Rabi model with a Kerr term: bounds on ⟨a†a⟩

A doublet (σz = ±1, σ₊ = σ₋† = |↑⟩⟨↓|) couples to an untruncated oscillator a. In units of a's quantum,
H = a†a + 0.5σz + 0.02a†²a² + 0.2(a + a†)(σ₊ + σ₋).
Enclose ⟨a†a⟩ in the lowest of the states that H connects to |0,↓⟩ (no quanta).

Bounds are rounded outwards (lower ones down, upper ones up), and pivots are rounded down. Widths come from the printed numbers.

aσ₊ annihilates |0,↓⟩, and a†σ₊ and a†σ₋ alternately generate |0,↓⟩, |1,↑⟩, |2,↓⟩, |3,↑⟩, |4,↓⟩, …. In this chain d(n) = ⟨n|H|n⟩ and β(n) = ⟨n−1|H|n⟩², counting sites from 0.
|2j,↓⟩: d(2j) = 2j − 0.5 + 0.02(2j)(2j−1) = 0.08j² + 1.96j − 0.5, β(2j) = 0.04(2j).
|2j+1,↑⟩: d(2j+1) = (2j+1) + 0.5 + 0.02(2j+1)(2j) = 0.08j² + 2.04j + 1.5, β(2j+1) = 0.04(2j+1).
Thus d = −0.5, 1.5, 1.54, 3.62, 3.74, 5.9, 6.1, 8.34, … and β = 0, 0.04, 0.08, 0.12, 0.16, 0.2, 0.24, 0.28, ….

The lowest state is a trial state for H + εa†a, whose lowest level therefore obeys E(ε) ≤ E(0) + ε⟨a†a⟩. So E(0) is needed from above, and E(±ε) from below. The state ψ = (50, −5, 1) has Σψ² = 2526 and Σdψ² = −1250 + 37.5 + 1.54 = −1210.96, and the links subtract 2(250√0.04 + 5√0.08) ≥ 102.82, so ⟨H⟩ ≤ (−1210.96 − 102.82)/2526 ≤ −0.5201. Its own value of a†a, (25 + 2)/2526 ≈ 0.0107, is no bound.

For ε = 0.05, d(2j) = 0.08j² + 2.06j − 0.5 and d(2j+1) = 0.08j² + 2.14j + 1.55. For any weight q > 0, a link can lower the energy by at most qψ(n)² + (β/q)ψ(n−1)², by a completed square. So H ≥ diag R, with R(n) = d(n) − q(n) − β(n+1)/q(n+1) and q(0) = 0. The weights q(2j) = 2j and q(2j+1) = 2j+1 give
R(2j) = 0.08j² + 2.06j − 0.5 − 2j − 0.04 = 0.08j² + 0.06j − 0.54,
R(2j+1) = 0.08j² + 2.14j + 1.55 − (2j+1) − 0.04 = 0.08j² + 0.14j + 0.51.
Beyond site 3, R(n) ≥ R(4) = −0.1 ≥ x = −0.5198, so there the pivots of H − x, eliminated inwards by p(n) = d(n) − x − β(n+1)/p(n+1), are at least q(n). From q(4) = 4, rounding down:
p(3): 4.2898 − 0.16/4 → 4.2498
p(2): 2.1598 − 0.12/4.2498 → 2.1315
p(1): 2.0698 − 0.08/2.1315 → 2.0322
p(0): 0.0198 − 0.04/2.0322 → 0.0001
All are positive, so E(0.05) ≥ −0.5198.

For ε = −0.05, d(2j) = 0.08j² + 1.86j − 0.5 and d(2j+1) = 0.08j² + 1.94j + 1.45. The same q gives R(2j) = 0.08j² − 0.14j − 0.54 and R(2j+1) = 0.08j² − 0.06j + 0.41. Beyond site 3, R(n) ≥ R(4) = −0.5 ≥ x = −0.5209, and from q(4) = 4:
p(3): 3.9909 − 0.16/4 → 3.9509
p(2): 1.9609 − 0.12/3.9509 → 1.9305
p(1): 1.9709 − 0.08/1.9305 → 1.9294
p(0): 0.0209 − 0.04/1.9294 → 0.0001
So E(−0.05) ≥ −0.5209.

Hence ⟨a†a⟩ ≥ (−0.5198 + 0.5201)/0.05 = 0.006 and ⟨a†a⟩ ≤ (−0.5201 + 0.5209)/0.05 = 0.016. With more digits in the energies, and ⟨a†a⟩ ≈ 0.0105 as the scale:
last site kept | ε | lower | upper | width/⟨a†a⟩
1 | ±0.1 | 0.00 | 1.81 | 172
1 | ±0.01 | −0.030 | 0.050 | 7.6
1 | ±0.001 | −0.39 | 0.41 | 76
3 | ±0.1 | 0.00 | 1.80 | 171
3 | ±0.01 | 0.01042 | 0.01055 | 0.012
3 | ±0.001 | 0.01042 | 0.01055 | 0.012
5 | ±0.1 | 0.00 | 0.20 | 19
5 | ±0.01 | 0.01042 | 0.01055 | 0.012
5 | ±0.001 | 0.010479 | 0.010492 | 0.0012

The curvature −E″(0) ≈ 0.012 adds about 0.012|ε| to the width at small ε, while errors in the energies are divided by |ε|. From the row with last site 5 and ε = ±0.001, 0.010479 ≤ ⟨a†a⟩ ≤ 0.010492.